Bose–Hubbard model on the square brush at filling 1/2

Each site of the infinite square brush (a square lattice of A sites, each with one B site hanging from it) holds any number of bosons, n = b†b. An A site (1/2 of all) has 4 square bonds and 1 pendant bond, and a B site has 1 pendant bond.
H = −Σ_square K_ij − Σ_pendant K_ij + Σ u_i, with K_ij = b_i†b_j + h.c. and u = 4n(n − 1).
Bound e, the lowest energy per site at mean density ⟨n⟩ = 1/2.

Bounds and percentage ranges are rounded outwards (lower ends down, upper ends up). Gaps and other percentages come from the printed numbers.

Anderson's bound writes H as a sum of overlapping cluster Hamiltonians h, each at least its lowest level. A chemical potential handles the density: replacing u by v = u + 1.77n shifts e by 0.885. Each h conserves N = Σ n, so small N can be diagonalized (levels at or near the minimum are rounded down, to certified floors). For the tail of large N, h is bounded by a sum of one-site floors, since ±K_ij ≤ n_i + n_j.
A square bond has h = −K₁₂ + 0.2(v₁ + v₂). On |1, 1⟩, |2, 0⟩ (symmetrized) it is [0.708, −2; −2, 2.308]. For N = 0…2 the lowest levels are 0, −0.6461, −0.6461. For whole n the floor is 0.8n² − 1.446n ≥ n − 1.692 on each end, so h ≥ N − 3.384, which is at least −0.384 from N = 3 on.
A pendant bond, from A to B, has h = −K₁₂ + 0.2v₁ + v₂. On |0, 2⟩, |1, 1⟩, |2, 0⟩ it is [11.54, −√2, 0; −√2, 2.124, −√2; 0, −√2, 2.308]. For N = 0…2 the lowest levels are 0, −0.1633, 0.698. For whole n the floor is 0.8n² − 1.446n ≥ n − 1.692 on A and 4n² − 3.23n ≥ n − 0.23 on B, so h ≥ N − 1.922, which is at least 0.078 from N = 2 on.
So e ≥ −0.885 − 0.6461 + 1/2 × (−0.1633) ≥ −1.613.

For the star of bonds around an A site, let h be 0.63u + 0.46n at the centre, plus the mean of 0.37u + 0.74n − 2K over its 4 square neighbours, plus u + 1.2n − K for its pendant neighbour. For N = 0…7 the lowest levels are 0, −0.918, −1.302, −1.484, −1.503, −1.361, −1.04, −0.542, and none is below 0.126 from there to N = 10. For whole n the floor is 2.52n² − 5.06n ≥ 1.2n − 3.74 on the centre, 0.37n² − 0.685n ≥ 1.2n − 2.325 on each of 4 tips and 4n² − 3.8n ≥ 1.2n − 1 on one tip, so h ≥ 1.2N − 14.04, which is at least −0.84 from N = 11 on. The stars add up to H with u replaced by u + 1.2n, so e ≥ −0.6 + 1/2 × (−1.503) ≥ −1.352.

Trial states bound e from above. The best Gutzwiller product of one-site states that was found has probabilities P(0), P(1), … ≈ 0.381, 0.529, 0.086, 0.004, <0.001, … with |⟨b⟩| = 0.78 on A, and 0.716, 0.281, 0.003, <0.001, … with |⟨b⟩| = 0.49 on B. From its unrounded amplitudes, on-site energy 0.4041 and hopping −1.6107 give e ≤ −1.206. Products of clusters of 2 sites, holding all the pendant bonds, give −1.220. Those of 4 sites, holding 1/4 of the square bonds and all the pendant bonds, give −1.227.

In the table, a cluster's bonds first have equal weights within a class, each with its share of its ends. Then each u, n and bond gets its own weight. The chemical potential is optimized for every entry. Sectors up to the listed N (lower for a row's smaller clusters) are certified one by one, on symmetric states, which hold the lowest level by Perron–Frobenius. A double star is a bond and every bond that touches it. An asterisk means that the tail's floor is reached, so a higher N could do better. Gaps from the reweighted bounds to −1.227 are relative to T = 1.61, the size of the hopping energy in the cluster product.
clusters | sites | N ≤ | states in the largest sector | e ≥ (equal) | e ≥ (reweighted) | gap | seconds
bonds | 2, 2 | 24 | 25 | −1.613 | −1.554 | 20% | 0.3
4-rings + pendant bonds | 4, 2 | 12 | 72 | −1.526 | −1.467* | 15% | 0.4
stars | 6 | 11 | 448 | −1.354 | −1.352 | 7.8% | 0.6
two 4-rings on one bond + pendant bonds | 6, 2 | 18 | 8536 | −1.472 | −1.413* | 12% | 3
double stars | 10, 6 | 17 | 124643 | −1.333 | −1.310* | 5.2% | 47

For the double stars, leaving the weights of n, of u or of the bonds unoptimized gives −1.318, −1.325 or −1.331. With all weights free, also making equivalent sites agree on every P(n) up to n = 4 adds nothing visible. Thus −1.310 ≤ e ≤ −1.227, and the Gutzwiller bound is too high by 1.3% to 6.5% of T.

With the hopping scaled by s, using reweighted stars:
s | e ≥ | Gutzwiller e ≤ | its largest |⟨b⟩|
1/4 | −0.258 | −0.214 | 0.58
1/2 | −0.572 | −0.489 | 0.66
3/4 | −0.939 | −0.823 | 0.73
5/4 | −1.789 | −1.625 | 0.82
3/2 | −2.244 | −2.069 | 0.85
2 | −3.200 | −3.005 | 0.88
As e is concave in s, the true hopping energy at s = 1 is at least (−3.2 + 1.227)/1 = −1.973 and at most (−1.227 + 0.572)/0.5 = −1.31.